A rational local energy for a Hulthén potential with exponential terms

(a) A particle in three dimensions has H = −∇² + V with V = −1/(e^r − 1) − 16e^(−r) + 6e^(−2r) (ħ²/2m = 1). E₀ is its lowest energy. Bound E₀ by Barta's inequality, with a polynomial factor in the positive function, and by a trial state.
(b) As in (a), with V = −1/(e^r − 1) − 16e^(−r) + 16e^(−2r).

Bounds are rounded outwards (lower ones down, upper ones up). Gaps and percentages come from the rounded numbers as printed.

(a) The ground state has no node, so work among s states. On u = rψ, with u(0) = 0, H acts as −u″ + Vu. Put z = 1 − e^(−r) ∈ (0, 1), so that z′ = 1 − z and V = −1/z − 9 + 4z + 6z².

If u > 0 and U = Hu/u, the energy of any gu is ∫u²(g′² + Ug²), so E₀ ≥ inf U.

Take u = φ = z e^(−r). Then
  u′/φ = 1/z − 2
  u″/φ = 4 − 3/z
  U = 2/z − 13 + 4z + 6z²
  z(U + 17/3) = 2 − 22z/3 + 4z² + 6z³ = 6z(z − 1/3)² + 8(z − 1/2)² ≥ 0
so E₀ ≥ −17/3 > −5.667.

Take u = (1 + 3z/2)φ with φ = z e^(−3r/2). Then
  u′/φ = 1/z + 1/2 − 21z/4
  u″/φ = −1/z − 47/4 + 147z/8
  U = (5/4 − 223z/8 + 12z² + 9z³)/(1 + 3z/2)
  (2 + 3z)(U + 59/12) = 37/3 − 41z + 24z² + 18z³ = 18z(z − 1/2)² + 42(z − 13/24)² + 1/96 ≥ 0
so E₀ ≥ −59/12 > −4.917.

Take u = (1 + 3z/2 + 7z²/3)φ with φ = z e^(−11r/6). Then
  u′/φ = 1/z + 1/6 + 5z/4 − 203z²/18
  u″/φ = −5/(3z) + 73/36 − 309z/8 + 5887z²/108
  U = (2/(3z) − 451/36 + 643z/24 − 6859z²/108 + 55z³/3 + 14z⁴)/(1 + 3z/2 + 7z²/3)
  z(6 + 9z + 14z²)(U + 91/20) = 4 − 718z/15 + 2017z²/10 − 14281z³/45 + 110z⁴ + 84z⁵ = (z − 3/5)²[(z − 1/5)²(1222/5 + 84z) + (71/150 − 53z/225)] + 2(z − 281/750)² + 4147/140625 ≥ 0
so E₀ ≥ −91/20 = −4.55.

Upper bound. The mean energy of any trial state is at least E₀. The state u = z e^(−ar) has ⟨zⁿ⁺¹⟩/⟨zⁿ⟩ = (n + 3)/(2a + n + 3), and kinetic energy a(a + 1). So ⟨H⟩ = a(a + 1) − a − 1 − 9 + 12/(2a + 3) + 36/((a + 2)(2a + 3)), which has a minimum near a = 1.16, and a = 1 gives E₀ ≤ 2 − 2 − 9 + 12/5 + 12/5 = −21/5 = −4.2.

A more flexible state does better. Take u = (1 + 8z/3)φ with φ = z e^(−5r/3), so that u′/φ = 1/z + 8/3 − 88z/9. Averaging over the normalized φ², ⟨zⁿ⁺¹⟩/⟨zⁿ⟩ = 3(n + 3)/(3n + 19), so ⟨1/z²⟩ = 104/9, ⟨1/z⟩ = 8/3, ⟨z⟩ = 9/19, ⟨z²⟩ = 54/209, ⟨z³⟩ = 162/1045 and ⟨z⁴⟩ = 729/7315. Then
  norm = ⟨1 + 16z/3 + 64z²/9⟩ = 1 + 48/19 + 384/209 = 59/11
  kinetic = ⟨1/z² + 16/(3z) − 112/9 − 1408z/27 + 7744z²/81⟩ = 104/9 + 128/9 − 112/9 − 1408/57 + 1408/57 = 40/3
  potential = ⟨−1/z − 43/3 − 460z/9 − 110z²/3 + 544z³/9 + 128z⁴/3⟩ = −8/3 − 43/3 − 460/19 − 180/19 + 9792/1045 + 31104/7315 = −271107/7315
and E₀ ≤ (40/3 − 271107/7315)/(59/11) < −4.423.

So −4.550 ≤ E₀ ≤ −4.423, a gap of 2.9% of the binding energy. Numerically (uncertified) E₀ ≈ −4.4354. On the same scale the lower bounds −5.667, −4.917 and −4.550 miss it by 28%, 11% and 2.6%, and the upper bounds −4.200 and −4.423 by 5.3% and 0.28%.

(b) Put z = 1 − e^(−r) ∈ (0, 1), so that z′ = 1 − z and V = −1/z + 1 − 16z + 16z².

Take u = φ = z e^(−r). Then
  u′/φ = 1/z − 2
  u″/φ = 4 − 3/z
  U = 2/z − 3 − 16z + 16z²
  z(U + 18/5) = 2 + 3z/5 − 16z² + 16z³ = 16z(z − 5/8)² + 4(z − 113/160)² + 31/6400 ≥ 0
so E₀ ≥ −18/5 = −3.6.

Take u = (1 + z)φ with φ = z e^(−r). Then
  u′/φ = 1/z − 3z
  u″/φ = −1/z − 6 + 9z
  U = (6 − 24z + 16z³)/(1 + z)
  (1 + z)(U + 19/6) = 55/6 − 125z/6 + 16z³ = (z − 2/3)²(431/24 + 16z) + (27/8)(z − 16/27)² ≥ 0
so E₀ ≥ −19/6 > −3.167.

Take u = (1 + 3z/8 + 3z²)φ with φ = z e^(−5r/4). Then
  u′/φ = 1/z − 3/2 + 249z/32 − 51z²/4
  u″/φ = −11/(4z) + 303/16 − 8133z/128 + 867z²/16
  U = (7/(4z) − 293/16 + 5749z/128 − 659z²/16 − 42z³ + 48z⁴)/(1 + 3z/8 + 3z²)
  z(8 + 3z + 24z²)(U + 11/4) = 14 − 249z/2 + 5881z²/16 − 527z³/2 − 336z⁴ + 384z⁵ = (z − 1/4)²[384z(z − 2/3)² + 368(z − 3181/4416)² + 638321/370944] + (29/7)(z − 11/16)² ≥ 0
so E₀ ≥ −11/4 = −2.75.

Upper bound. The state u = z e^(−ar) has ⟨zⁿ⁺¹⟩/⟨zⁿ⟩ = (n + 3)/(2a + n + 3), and kinetic energy a(a + 1). So ⟨H⟩ = a(a + 1) − a − 1 + 1 − 48/(2a + 3) + 96/((a + 2)(2a + 3)), which has a minimum near a = 0.755, and a = 2/3 gives E₀ ≤ 10/9 − 5/3 + 1 − 144/13 + 108/13 = −272/117 < −2.324.

A more flexible state does better. Take u = (1 + 2z)φ with φ = z e^(−r), so that u′/φ = 1/z + 2 − 6z. Averaging over the normalized φ², ⟨zⁿ⁺¹⟩/⟨zⁿ⟩ = (n + 3)/(n + 5), so ⟨1/z²⟩ = 6, ⟨1/z⟩ = 2, ⟨z⟩ = 3/5, ⟨z²⟩ = 2/5 and ⟨z⁴⟩ = 3/14. Then
  norm = ⟨1 + 4z + 4z²⟩ = 1 + 12/5 + 8/5 = 5
  kinetic = ⟨1/z² + 4/z − 8 − 24z + 36z²⟩ = 6 + 8 − 8 − 72/5 + 72/5 = 6
  potential = ⟨−1/z − 3 − 16z − 44z² + 64z⁴⟩ = −2 − 3 − 48/5 − 88/5 + 96/7 = −647/35
and E₀ ≤ (6 − 647/35)/5 = −437/175 < −2.497.

So −2.750 ≤ E₀ ≤ −2.497, a gap of 10% of the binding energy. Numerically (uncertified) E₀ ≈ −2.5394. On the same scale the lower bounds −3.600, −3.167 and −2.750 miss it by 42%, 25% and 8.3%, and the upper bounds −2.324 and −2.497 by 8.5% and 1.7%.